Proving Temple's hypothesis for ¹A₁, ³T₂ and ¹T₂ in H₅³⁺ (centred tetrahedron, R = 1.25 bohr)

Two electrons move in the continuum around fixed nuclei: H(2), H(3), H(4) and H(5) form a regular tetrahedron, at a distance R from H(1) at its centre, where R = 1.25. In atomic units Ĥ = h₁ + h₂ + 1/r₁₂, with h = −∇²/2 − 1/r_H(1) − 1/r_H(2) − 1/r_H(3) − 1/r_H(4) − 1/r_H(5). Energies omit the nuclear repulsion, 4·1/1.25 + 6·1/2.0412 ≈ 6.139. The point group is Td, with H(1) at (0, 0, 0) and H(2) at (0.72, 0.72, 0.72) and the others placed by symmetry. In each of the sectors ¹A₁ (totally symmetric), ³T₂ (transforming like z) and ¹T₂, the levels are E₀ ≤ E₁ ≤ …, with each multiplet counted once. How much repulsion must a bound on E₁ keep for Temple's inequality to bound E₀?

Bounds are rounded outwards (lower ones and ρ down, upper ones up). Gaps and widths come from the printed numbers, and the gaps are rounded up.

For a normalized ψ of K symmetrized correlated Gaussians, λ = ⟨Ĥ⟩ is an upper bound and r = (Ĥ − λ)ψ is the residual. If λ < ρ ≤ E₁, then (Ĥ − E₀)(Ĥ − ρ) ≥ 0, which gives Temple's E₀ ≥ λ − ‖r‖²/(ρ − λ). Even with half its kinetic energy, h is certified to stay above −4.3. So with T the electrons' kinetic energy and any s > 0, Ĥ + c ≥ (T + s)/2 for c = 8.6 + s/2. Dividing the product by Ĥ + c discounts the residual's short wavelengths, and gives the weighted bound E₀ ≥ λ − μ(ρ + c)/(ρ − λ) for a certified μ ≥ 2⟨r|(T + s)⁻¹|r⟩. Both norms are rounded up far enough to cover the rounding of λ.

The states of h below −0.55 are counted by the eigenvalues above 1 of its Birman–Schwinger kernel. Expanding that in 1425 Sturmians, with a bound on the rest, shows that eigenvalue number 31 is at most 0.968, so there are only 30: 5×a₁ + 6×t₂ + 2×e + t₁. Gaussian orbitals |i⟩ approximate those, and 2×a₁ + 2×t₂ + e more, marked °, allow for correlation. Bounds on their residuals prove h ≥ Σ eᵢ|i⟩⟨i| − 0.55(1 − P), where P projects on all 40. These are the main ones used below, with their radius about the centre of charge, their mean inverse distance from each kind of centre (which shows where they sit) and their e:

orbital | √⟨r²⟩ | ⟨1/r_H(1)⟩ | ⟨1/r_H(2)⟩ | e
1a₁ | 1.09 | 1.38 | 0.79 | −3.466
1t₂ | 1.63 | 0.75 | 0.72 | −2.279
2a₁ | 2.34 | 0.79 | 0.51 | −1.642
2t₂ | 2.38 | 0.51 | 0.50 | −1.356
3t₂ | 3.5 | 0.40 | 0.36 | −1.090
3a₁ | 4.2 | 0.43 | 0.33 | −0.921
4t₂ | 4.1 | 0.31 | 0.31 | −0.785
5t₂ | 4.5 | 0.29 | 0.28 | −0.749
5a₁ | 6.7 | 0.26 | 0.21 | −0.576
7t₂° | 3.2 | 0.61 | 0.62 | −0.382
7a₁° | 3.4 | 1.30 | 0.65 | −0.113

Without repulsion a configuration has its bare energy, the sum of its e. A state with an electron outside P is only known to lie above −3.466 − 0.55 = −4.016, a ceiling on every bound from these orbitals. Bazley's projection restores part of the repulsion: by Cauchy–Schwarz, 1/r₁₂ is at least the operator that is (Q r₁₂ Q)⁻¹ on a set Q of configurations and 0 elsewhere, so that replacement lowers every level. A bound is set either by an eigenvalue of the matrix inside Q or by something left outside. Q starts from the lowest two configurations. Each later step adds the lowest one outside if that holds the bound down, and otherwise the one that gains most at that step. The first few give a certificate: with their bare energies D on a diagonal and a rounded matrix M ≥ Q r₁₂ Q, completing squares in D + M⁻¹ − x leaves as many negative ones as there are eigenvalues below x. That is done with the exact M⁻¹ and shown rounded, without terms under 0.0005, and rounding M and x can leave it a little below the table's row for the same configurations. The conclusions use each table's last row, and not these short certificates. Each table also shows how far below λ the two bounds on E₀ fall with that ρ, rounded up.

¹A₁ has 7·8/2 (a₁⊗a₁) + 8·9/2 (t₂⊗t₂) + 3·4/2 (e⊗e) + 1·2/2 (t₁⊗t₁) = 71 configurations. With K = 128 (150 s), λ = −6.09466869, ‖r‖² = 0.0155, s = 2, c = 9.6 and μ = 9.20×10⁻⁷.

added to Q | its bare energy | ρ set by | ρ | ρ − λ | Temple gap | weighted gap
nothing |  | 1a₁ 2a₁ | −5.108 | 0.98666869 | 0.0158 | 0.00000419
(1a₁)² | −3.466 − 3.466 = −6.932 | 1a₁ 2a₁ | −5.108 | 0.98666869 | 0.0158 | 0.00000419
1a₁ 2a₁ | −3.466 − 1.642 = −5.108 | Q's matrix | −4.640 | 1.45466869 | 0.0107 | 0.00000314
1a₁ 3a₁ | −3.466 − 0.921 = −4.387 | Q's matrix | −4.626 | 1.46866869 | 0.0106 | 0.00000312
1a₁ 7a₁° | −3.466 − 0.113 = −3.579 | Q's matrix | −4.617 | 1.47766869 | 0.0105 | 0.00000311
1a₁ 5a₁ | −3.466 − 0.576 = −4.042 | Q's matrix | −4.609 | 1.48566869 | 0.0105 | 0.00000310
(2a₁)² | −1.642 − 1.642 = −3.284 | Q's matrix | −4.603 | 1.49166869 | 0.0104 | 0.00000309
all 71 |  | Q's matrix | −4.571 | 1.52366869 | 0.0102 | 0.00000304

Dropping the repulsion already gives ρ > λ. For the first three, with x = −4.627:

rows of M | rows of M⁻¹, to four decimals | diagonal of D + M⁻¹ − x
1.411  −0.427  −0.131 | 0.7600  0.1540  0.0504 | −1.5450
−0.427  2.323  −0.660 | 0.1540  0.4829  0.0849 | 0.0019
−0.131  −0.660  3.990 | 0.0504  0.0849  0.2663 | 0.5063

The quadratic form is about −1.545(v₁ − 0.100v₂ − 0.033v₃)² + 0.508(v₃ + 0.177v₂)² + 0.0013v₂². Outside Q nothing is below (1t₂)² at −4.558, so E₁ ≥ −4.627, against the table's −4.626.

³T₂ has 7·8 (a₁⊗t₂) + 8·7/2 (t₂⊗t₂) + 8·3 (t₂⊗e) + 8·1 (t₂⊗t₁) + 3·1 (e⊗t₁) = 119 configurations. With K = 128 (54 s), λ = −5.2011011, ‖r‖² = 0.0205, s = 2, c = 9.6 and μ = 7.70×10⁻⁶.

added to Q | its bare energy | ρ set by | ρ | ρ − λ | Temple gap | weighted gap
nothing |  | 1a₁ 2t₂ | −4.822 | 0.3791011 | 0.0541 | 0.0000971
1a₁ 1t₂ | −3.466 − 2.279 = −5.745 | 1a₁ 2t₂ | −4.822 | 0.3791011 | 0.0541 | 0.0000971
1a₁ 2t₂ | −3.466 − 1.356 = −4.822 | 1a₁ 3t₂ | −4.556 | 0.6451011 | 0.0318 | 0.0000603
1a₁ 3t₂ | −3.466 − 1.090 = −4.556 | Q's matrix | −4.416 | 0.7851011 | 0.0262 | 0.0000509
1a₁ 5t₂ | −3.466 − 0.749 = −4.215 | Q's matrix | −4.412 | 0.7891011 | 0.0260 | 0.0000507
1a₁ 7t₂° | −3.466 − 0.382 = −3.848 | Q's matrix | −4.407 | 0.7941011 | 0.0259 | 0.0000504
1a₁ 4t₂ | −3.466 − 0.785 = −4.251 | Q's matrix | −4.404 | 0.7971011 | 0.0258 | 0.0000502
all 119 |  | Q's matrix | −4.391 | 0.8101011 | 0.0254 | 0.0000496

Dropping the repulsion already gives ρ > λ. For the first three, with x = −4.418:

rows of M | rows of M⁻¹, to four decimals | diagonal of D + M⁻¹ − x
2.04  −0.04  −0.34 | 0.4985  0.0059  0.0492 | −0.8285
−0.04  2.47  0.11 | 0.0059  0.4055  −0.0124 | 0.0015
−0.34  0.11  3.43 | 0.0492  −0.0124  0.2968 | 0.1588

The quadratic form is about −0.828(v₁ − 0.007v₂ − 0.059v₃)² + 0.162(v₃ − 0.075v₂)² + 0.0006v₂². Outside Q nothing is below 1a₁ 4t₂ at −4.251, so E₁ ≥ −4.418, against the table's −4.416.

¹T₂ has 7·8 (a₁⊗t₂) + 8·9/2 (t₂⊗t₂) + 8·3 (t₂⊗e) + 8·1 (t₂⊗t₁) + 3·1 (e⊗t₁) + 1·2/2 (t₁⊗t₁) = 128 configurations. With K = 128 (54 s), λ = −5.024560, ‖r‖² = 0.0326, s = 2, c = 9.6 and μ = 1.69×10⁻⁵.

added to Q | its bare energy | ρ set by | ρ | ρ − λ | Temple gap | weighted gap
nothing |  | 1a₁ 2t₂ | −4.822 | 0.202560 | 0.161 | 0.000399
1a₁ 1t₂ | −3.466 − 2.279 = −5.745 | 1a₁ 2t₂ | −4.822 | 0.202560 | 0.161 | 0.000399
1a₁ 2t₂ | −3.466 − 1.356 = −4.822 | (1t₂)² | −4.558 | 0.466560 | 0.0699 | 0.000183
(1t₂)² | −2.279 − 2.279 = −4.558 | 1a₁ 3t₂ | −4.556 | 0.468560 | 0.0696 | 0.000182
1a₁ 3t₂ | −3.466 − 1.090 = −4.556 | Q's matrix | −4.416 | 0.608560 | 0.0536 | 0.000144
1a₁ 5t₂ | −3.466 − 0.749 = −4.215 | Q's matrix | −4.411 | 0.613560 | 0.0532 | 0.000143
1a₁ 7t₂° | −3.466 − 0.382 = −3.848 | Q's matrix | −4.406 | 0.618560 | 0.0528 | 0.000142
all 128 |  | Q's matrix | −4.393 | 0.631560 | 0.0517 | 0.000140

Dropping the repulsion already gives ρ > λ. For the first three, with x = −4.416:

rows of M | rows of M⁻¹, to four decimals | diagonal of D + M⁻¹ − x
1.610  −0.004  −0.234 | 0.6319  0.0122  0.0740 | −0.6971
−0.004  2.429  −0.367 | 0.0122  0.4233  0.0768 | 0.0173
−0.234  −0.367  2.059 | 0.0740  0.0768  0.5078 | 0.3658

The quadratic form is about −0.697(v₁ − 0.018v₂ − 0.106v₃)² + 0.374(v₃ + 0.209v₂)² + 0.0012v₂². Outside Q nothing is below 1a₁ 3t₂ at −4.556, so E₁ ≥ −4.556.

Below, E₀ is enclosed by λ and the smallest gap. Separate Ritz calculations bound E₁ from above. The width of E₀'s enclosure is given relative to the ionization energy (the ion's ground energy, from a separate trial function, less this level's upper bound: −3.466 + 6.094 = 2.628 for ¹A₁, −3.466 + 5.201 = 1.735 for ³T₂, −3.466 + 5.024 = 1.558 for ¹T₂).

sector | leading configurations of E₀ → E₁ (uncertified) | E₀ | width | E₁ | E₁ − E₀
¹A₁ | (1a₁)² (96%) → 1a₁ 2a₁ (86%) | [−6.09467173, −6.09466869] | 0.00012% | [−4.571, −4.545] | [1.523, 1.550]
³T₂ | 1a₁ 1t₂ (98%) → 1a₁ 2t₂ (94%) | [−5.2011507, −5.2011011] | 0.0029% | [−4.391, −4.378] | [0.810, 0.824]
¹T₂ | 1a₁ 1t₂ (94%) → 1a₁ 2t₂ (88%) | [−5.024700, −5.024560] | 0.0090% | [−4.393, −4.379] | [0.631, 0.646]

The second Ritz value of ψ's Gaussians, −4.536 in ¹A₁, −4.295 in ³T₂ and −4.256 in ¹T₂, is above E₁ and would be a false ρ. The lowest triplet is ³T₂, as the same methods give ³A₁ ≥ −4.663, ³E ≥ −4.326, ³T₁ ≥ −4.075 and at least −4.016 in every other sector.